An acceptor in a cubic valence band

The Luttinger parameters are γ₁ = 1, γ₂ = 0.2 and γ₃ = 0.35. With spin-3/2 matrices J, in effective atomic units, H = 0.75p² − 0.2Σ_a p_a²J_a² − 0.35Σ_(a<b) p_ap_b(J_aJ_b + J_bJ_a) − 1/r. Enclose E, the lowest level with F_z = L_z + J_z ≡ 3/2 mod 4 and odd parity, in the 3D continuum.

Bounds, including intermediate ones, are rounded outwards (lower ones down, upper ones up), and each ε up to which W ≥ 0 is proved is rounded down; even an exact value may get a small safety margin. Gaps and percentages come from the printed numbers.

The bands' inverse masses are 0.6 and 1.4 along [001], and 0.3 and 1.7 along [111]. The kinetic energy is ½p·Gp for a 12×12 matrix G, whose symmetric choice has eigenvalues −0.1850 (×4), 1.135 (×4), 1.65 (×2) and 2.45 (×2). The momenta commute, so 0.05iε_abc J_c + 0.2iε_abc J_c³ can be added to G_ab for free, which makes them 0.3 (×8), 1.2 (×2) and 3.6 (×2).

The kinetic energy is at least 0.1495p², and the sector's lowest Coulomb level has n = 2, so E ≥ −1/(2·0.299·2²) ≥ −0.4181. From above, the trial function r e^(−λr) with nℓ, m, spin = 2p, 0, 3/2 has ⟨H⟩ = 0.42λ² − 0.5λ, and λ = 0.6 gives E ≤ −0.1488.

To prove E ≥ ε, show that H − ε has no negative eigenvalue. For a share t of the kinetic energy, write H − ε = [t(p² + λ²)/2 − 1/r] + W. The bracket is diagonal in the Sturmians, which are Coulomb functions with the common exponent λ and ⟨1/r⟩ = 1. Its entries are tλn − 1, with n = radial nodes + ℓ + 1, so only the first few are negative. W is a sum of squares ‖Xψ‖². Projecting each Xψ on a few Sturmians can only lower it, and leaves a finite matrix (Bazley–Fox).

Now every square is projected on n ≤ N + 1 and ℓ ≤ max ℓ + 1. The upper bound is Rayleigh–Ritz's on n ≤ N, with its own λ, and both are checked in interval arithmetic.
N | max ℓ | functions | λ | t | lower | upper | gap/binding | seconds, given λ
2 | 1 | 3 | 1.5 | 0.28 | −0.325 | −0.237 | 0.30 | 0.09
3 | 2 | 6 | 1.4 | 0.29 | −0.320 | −0.237 | 0.28 | 0.1
4 | 3 | 16 | 1.4 | 0.29 | −0.3009 | −0.2907 | 0.034 | 0.1
6 | 5 | 47 | 2 | 0.14 | −0.29682 | −0.29516 | 0.0056 | 0.1
8 | 6 | 89 | 2 | 0.14 | −0.29635 | −0.29561 | 0.0025 | 0.1
11 | 7 | 212 | 2 | 0.14 | −0.296105 | −0.296022 | 2.8e-4 | 0.3
15 | 8 | 356 | 2.5 | 0.094 | −0.296077 | −0.296037 | 1.4e-4 | 0.8
19 | 9 | 690 | 3 | 0.065 | −0.2960625 | −0.2960587 | 1.3e-5 | 2
The binding energy obeys 0.2960587 ≤ −E ≤ 0.2960625, and relative gaps use its lower end. The earlier lower bound falls short of the best upper one by 41% (G's least eigenvalue).

At N = 11 and ε = −0.296105, W = ½p·(G − 0.14)p + 0.016105.

Keeping only the lowest angular momenta, at N = 11 and the same λ, with t searched afresh:
max ℓ | its weight in ψ at N = 19 (uncertified) | lower | upper
1 | 0.9304 | −0.329 | −0.237
3 | 0.0646 | −0.2983 | −0.2922
5 | 0.0047 | −0.29627 | −0.29570

At N = 11 and λ = 2, a small t leaves more Sturmians with tλn < 1, and a large t makes W ≥ 0 fail sooner:
t | 1/(tλ) | W ≥ 0 is proved up to ε = | lower
0.01 | 50.0 | −0.0200 | none found
0.04 | 12.5 | −0.0800 | none found
0.08 | 6.25 | −0.1600 | −0.296127
0.14 | 3.57 | −0.2800 | −0.296105
0.21 | 2.38 | −0.4200 | −0.421

The best Ritz function's moments (uncertified), with the first trial's in brackets, are ⟨1/r⟩ ≈ 0.592 (0.300), ⟨r⟩ ≈ 2.15 (4.17), ⟨p²⟩ ≈ 1.53 (0.360), ⟨J_z⟩ ≈ 0.878 (1.50) and ⟨J_z²⟩ ≈ 1.33 (2.25).

Other levels, bounded the same way:
sector | level | lower | upper | level − E ≥ | ≤
F_z ≡ 3/2 mod 4, even | 1 | −0.76005 | −0.75948 | −0.46400 | −0.46341
F_z ≡ 1/2 mod 4, even | 1 | −0.76005 | −0.75948 | −0.46400 | −0.46341
F_z ≡ 1/2 mod 4, odd | 1 | −0.29608 | −0.29603 | −0.00003 | 0.00004

Varying a factor on γ₂ and γ₃:
factor | binding at least | at most
0.3 | 0.14771 | 0.14772
0.6 | 0.18534 | 0.18535
0.9 | 0.25619 | 0.25621
1 | 0.29605 | 0.29607